Enclosing the natural occupation numbers of chlorine monofluoride

Chlorine monofluoride, ClF, has a bond of 1.64 Å, with z pointing from Cl to F. Ĥ is the Coulomb Hamiltonian of 10 electrons (16 more are frozen) in 8 orbitals: 2π⁴ 7σ² 3π⁴ of Hartree–Fock (RHF) in cc-pVTZ, and the span of their 3 most occupied MP2 natural virtuals. Its rounded integrals define a finite-basis problem, not the continuum one. Energies are in mEh, with totals counted from E(RHF) = −558.900 Eh. The Fock levels are 2π −720 (87% on F), 7σ −694 (60% on F), 3π −493 (87% on Cl), 8σ 254 (64% on Cl) and 4π 1057. Percentages are uncertified weights of orbitals on atoms and, below, of vectors in excitations i → a of the RHF determinant (only the largest are listed).

ψ is the lowest of 326 ¹A₁ states (in C₂v), and n₁ ≥ … ≥ n₈ are the eigenvalues of its spin-summed one-electron density matrix. Given sharp floors L under its energy and β under the next level, bound them from the energies E and occupations of trial states φ: configuration interaction truncated by excitation rank. Bounds are rounded outwards. Widths are taken from the printed bounds; other table entries, intermediate steps and diagnostics use unrounded values.

As an exception, sums of occupations come from their rounded bounds. The margin (±) from Weyl's inequality is rounded up.

The second ¹A₁ level (55% 3π² → 8σ²), rounded down, is β = 556. A verified Cholesky factorization of Ĥ − β plus a rank-one term proves that only ψ lies below it (this step needs the whole matrix, and is not timed below). A converged Temple bound gives L ≈ −88.583. By Eckart, the angle between φ and ψ has sin²θ ≤ (E − L)/(β − L). Half of any orbital's occupation is a probability, sin²α, and no measurement separates two states by more than their angle, so α moves by at most θ. By min–max this holds for each n_k.

CISD lies 3.5666 above L, so θ ≤ arcsin √(3.5666/644.583) ≈ 0.07446. Its n₆ = 0.0406 has α = 0.1430, so ψ's lies between 2 sin²(0.1430 − θ) and 2 sin²(0.1430 + θ), in [0.009, 0.094]. Its n₅ = 1.9617 has α = 1.4319, so ψ's lies between 2 sin²(1.4319 − θ) and 2 sin²(1.4319 + θ), in [1.910, 1.992]. Weyl's inequality with the trace distance gives only n₆ = 0.0406 ± 0.149, which does not even prove it positive. The last column divides by the uncertified true n₆ = 0.0447.
φ | dimension | ms to find φ | E − L | θ ≤ | true θ (uncertified) | n₅ of φ | of ψ | n₆ of φ | of ψ | width/n₆
RHF | 1 | <0.1 | 88.6 | 0.380 | 0.19 | 2 | [1.725, 2] | 0 | [0, 0.275] | 6.2
CISD | 43 | 0.5 | 3.57 | 0.0745 | 0.029 | 1.9617 | [1.910, 1.992] | 0.0406 | [0.009, 0.094] | 1.9
CISDT | 127 | 1 | 2.53 | 0.0627 | 0.024 | 1.9615 | [1.919, 1.989] | 0.0413 | [0.013, 0.085] | 1.6
CISDTQ | 249 | 5 | 0.101 | 0.0126 | 0.0041 | 1.9584 | [1.950, 1.966] | 0.0445 | [0.037, 0.053] | 0.36
CISDTQ5 | 308 | 7 | 0.00716 | 0.00334 | 0.0010 | 1.9583 | [1.9563, 1.9602] | 0.0447 | [0.0427, 0.0467] | 0.089

With CISDTQ5's θ ≤ 0.00334:
occupation | φ's natural orbital | in φ | α | in ψ
n₁, n₂ | 64% 3π | 1.9980 | 1.5393 | [1.99757, 1.99842]
n₃, n₄ | 64% 2π | 1.9852 | 1.4846 | [1.9840, 1.9864]
n₅ | 100% 7σ | 1.9583 | 1.4259 | [1.9563, 1.9602]
n₆ | 100% 8σ | 0.0447 | 0.1500 | [0.0427, 0.0467]
n₇, n₈ | 100% 4π | 0.0153 | 0.0876 | [0.0141, 0.0165]

The weak occupations, from n₆ on, add up to [0.0709, 0.0797], while 10 less the others gives [0.070, 0.081]. Between 0.02 and 1.98, a common rule for choosing active orbitals, lie n₅ to n₆, and provably no others. Lowering L by 0.1 would widen n₆ to [0.037, 0.053], by 1 to [0.024, 0.071] and by 10 to [0.001, 0.147].

Varying Cl–F, with new orbitals, CISDTQ5 gives:
Cl–F | E − L | β − L | θ ≤ | n₅ of φ | of ψ | n₆ of φ | of ψ
1.40 Å | 0.00372 | 819 | 0.00213 | 1.9797 (7σ) | [1.9788, 1.9806] | 0.0236 (8σ) | [0.0226, 0.0246]
1.64 Å | 0.00716 | 645 | 0.00334 | 1.9583 (7σ) | [1.9563, 1.9602] | 0.0447 (8σ) | [0.0427, 0.0467]
1.90 Å | 0.0137 | 387 | 0.00596 | 1.9091 (7σ) | [1.9040, 1.9141] | 0.0947 (8σ) | [0.089, 0.100]
2.20 Å | 0.0281 | 197 | 0.0120 | 1.7943 (7σ) | [1.779, 1.809] | 0.2099 (8σ) | [0.195, 0.225]
2.60 Å | 0.0573 | 81 | 0.0266 | 1.5497 (7σ) | [1.504, 1.594] | 0.4536 (8σ) | [0.409, 0.499]

So n₆ rises at each step from 1.40 Å to 2.60 Å.